The spinless Salpeter equation for two quarks of mass 1.6 GeV in a string-breaking potential

In the continuum in three dimensions (ħ = c = 1, r in GeV⁻¹), H = 2√(p² + 2.56) + V(r), with V = −0.5/r + (1 − e^(−0.2r)). Bound the lowest level E for ℓ = 0, 1 and 3. Gaps are relative to the binding energy below 4.2.

Bounds are rounded outwards (lower ones down, upper ones up). Gaps and other percentages come from the printed numbers.

Two local substitutes for the root give lower bounds. One is Herbst's inequality, which in the sector ℓ is |p| ≥ C/r with C = 2Γ(ℓ/2 + 1)²/Γ(ℓ/2 + ½)². It's applied after √(p² + 2.56) ≥ s|p| + 1.6√(1 − s²) for any s in [0, 1]. The other uses that the square root is operator monotone: for any φ(r), 2.56 + p² ≥ M = 2.56 + φ′ + (2ℓ + 2)φ/r − φ², so H ≥ V + 2√M if M ≥ 0. From above, the root lies below each tangent (2.56 + p² + μ²)/(2μ), which gives a Schrödinger operator, and Ritz's method can take it exactly in momentum space. All bounds are proved in interval arithmetic. Brackets show the gap to the best bound on the other side.

For ℓ = 0, where the binding energy is about 0.757 (uncertified):
- With C = 2/π and s = 0.47, V + 0.94C/r ≥ 0.2705, with its minimum at r ≈ 0.76, and the mass adds about 2.8245, so E ≥ 3.095 (46%).
- φ = 0.5/r gives M = 0.25/r² + 2.56 and E ≥ 2.868 (76%), tightest at r ≈ 0.48.
- φ = 0.15/r + 0.85r/(0.5 + r) gives M = 0.1275/r² + 2.56 + 2.295/(0.5 + r) − 0.85r/(0.5 + r)² − 0.7225r²/(0.5 + r)² and E ≥ 3.410 (4.4%), tightest at r ≈ 0.21 and 1.8.
- φ = 0.18/r + 0.94r/(0.5 + r) − 0.245r e^(−r) gives M = 0.1476/r² + 2.56 + 2.4816/(0.5 + r) − 0.94r/(0.5 + r)² − 0.8836r²/(0.5 + r)² − 0.6468e^(−r) + 0.245r e^(−r) + 0.4606r²e^(−r)/(0.5 + r) − 0.060025r²e^(−2r) and E ≥ 3.424 (2.6%), tightest at r ≈ 0.40 and 2.4.
- The best φ solves a Klein–Gordon problem: a validated node count shows 2.56 + p² ≥ max(3.4363 − V, 0)²/4, so E ≥ 3.4363 (0.96%).
- The nonrelativistic tangent μ = 1.6 adds 3.2 to the level of p²/1.6 + V, at most 0.27823, so E ≤ 3.4783 (5.5%).
- The tangent μ = 1.76 adds about 3.21455 to the level of p²/1.76 + V, at most 0.24977, so E ≤ 3.4644 (3.7%).
- The radial function e^(−0.81r) has ⟨V⟩ ≈ −0.11023 and ⟨p²⟩ = 0.6561, so Jensen's inequality would put its kinetic term below 3.58670. Its momentum density, ∝ p²/(p² + 0.6561)⁴, gives about 3.55566, so E ≤ 3.4455 (1.2%).
- Polynomials of 4, 6 and 8 terms times e^(−1.5r) give E ≤ 3.44414, 3.44363 and 3.44353 (1.4 s).
So 3.4363 ≤ E ≤ 3.44353, a gap of 0.96%. The last Ritz step gained 1.4% of that.

For ℓ = 1, where the binding energy is about 0.410 (uncertified):
- With C = π/2 and s = 0.39, V + 0.78C/r ≥ 0.6833, with its minimum at r ≈ 2.4, and the mass adds about 2.9466, so E ≥ 3.629 (39%).
- φ = 1.5/r gives M = 2.25/r² + 2.56 and E ≥ 3.606 (45%), tightest at r ≈ 2.3.
- φ = 0.18/r + 0.332r e^(−0.2r) gives M = 0.5076/r² + 2.56 + 1.54048e^(−0.2r) − 0.0664r e^(−0.2r) − 0.110224r²e^(−0.4r) and E ≥ 3.776 (3.4%), tightest at r ≈ 3.7.
- φ = 0.25/r + 0.15r e^(−0.2r) + 0.785r/(5 + r) gives M = 0.6875/r² + 2.56 + 0.675e^(−0.2r) − 0.03r e^(−0.2r) + 3.5325/(5 + r) − 0.0225r²e^(−0.4r) − 0.2355r²e^(−0.2r)/(5 + r) − 0.785r/(5 + r)² − 0.616225r²/(5 + r)² and E ≥ 3.7859 (1.0%), tightest at r ≈ 1.7 and 4.5.
- The best φ gives E ≥ 3.78978 (0.085%).
- The nonrelativistic tangent μ = 1.6 adds 3.2 to the level of p²/1.6 + V, at most 0.605375, so E ≤ 3.80538 (3.8%).
- The tangent μ = 1.73 adds about 3.209769 to the level of p²/1.73 + V, at most 0.586284, so E ≤ 3.79606 (1.5%).
- The radial function r e^(−0.67r) has ⟨V⟩ ≈ 0.333707 and ⟨p²⟩ = 0.4489, so Jensen's inequality would put its kinetic term below 3.469237. Its momentum density, ∝ p⁴/(p² + 0.4489)⁶, gives about 3.459680, so E ≤ 3.79339 (0.88%).
- Polynomials of 4, 6 and 8 terms times r e^(−1.2r) give E ≤ 3.7902302, 3.7901306 and 3.7901297 (1.7 s).
So 3.78978 ≤ E ≤ 3.7901297, a gap of 0.085%. The last Ritz step gained 0.26% of that.

For ℓ = 3, where the binding energy is about 0.111 (uncertified):
- With C = 9π/8 and s = 0.34, V + 0.68C/r ≥ 1, with its minimum at r → ∞, and the mass adds about 3.0094, so E ≥ 4.009 (72%).
- φ = 3.5/r gives M = 12.25/r² + 2.56 and E ≥ 4.019 (63%), tightest at r ≈ 5.6.
- φ = 0.44/r + 0.149r e^(−0.1r) gives M = 2.8864/r² + 2.56 + 1.20988e^(−0.1r) − 0.0149r e^(−0.1r) − 0.022201r²e^(−0.2r) and E ≥ 4.0869 (1.7%), tightest at r ≈ 4.4 and 8.6.
- φ = 0.07/r + 0.07r e^(−0.1r) + 0.3775r/(1 + r) gives M = 0.4851/r² + 2.56 + 0.6202e^(−0.1r) − 0.007r e^(−0.1r) − 0.0049r²e^(−0.2r) + 3.34465/(1 + r) − 0.05285r²e^(−0.1r)/(1 + r) − 0.3775r/(1 + r)² − 0.14250625r²/(1 + r)² and E ≥ 4.08834 (0.42%), tightest at r ≈ 5.3 and 11.
- The best φ gives E ≥ 4.088758 (0.045%).
- The nonrelativistic tangent μ = 1.6 adds 3.2 to the level of p²/1.6 + V, at most 0.8970159, so E ≤ 4.097016 (7.4%).
- The tangent μ = 1.7 adds about 3.2058824 to the level of p²/1.7 + V, at most 0.8852916, so E ≤ 4.091174 (2.2%).
- The radial function r³ e^(−0.58r) has ⟨V⟩ ≈ 0.6885694 and ⟨p²⟩ = 0.3364, so Jensen's inequality would put its kinetic term below 3.4037627. Its momentum density, ∝ p⁸/(p² + 0.3364)¹⁰, gives about 3.4008051, so E ≤ 4.089375 (0.56%).
- Polynomials of 4, 6 and 8 terms times r³ e^(−0.8r) give E ≤ 4.08884216, 4.08880875 and 4.08880843 (1.5 s).
So 4.088758 ≤ E ≤ 4.08880843, a gap of 0.045%. The last Ritz step gained 0.63% of that.

The step from ℓ = 0 to ℓ = 1 is therefore between 0.3462 and 0.3539 GeV.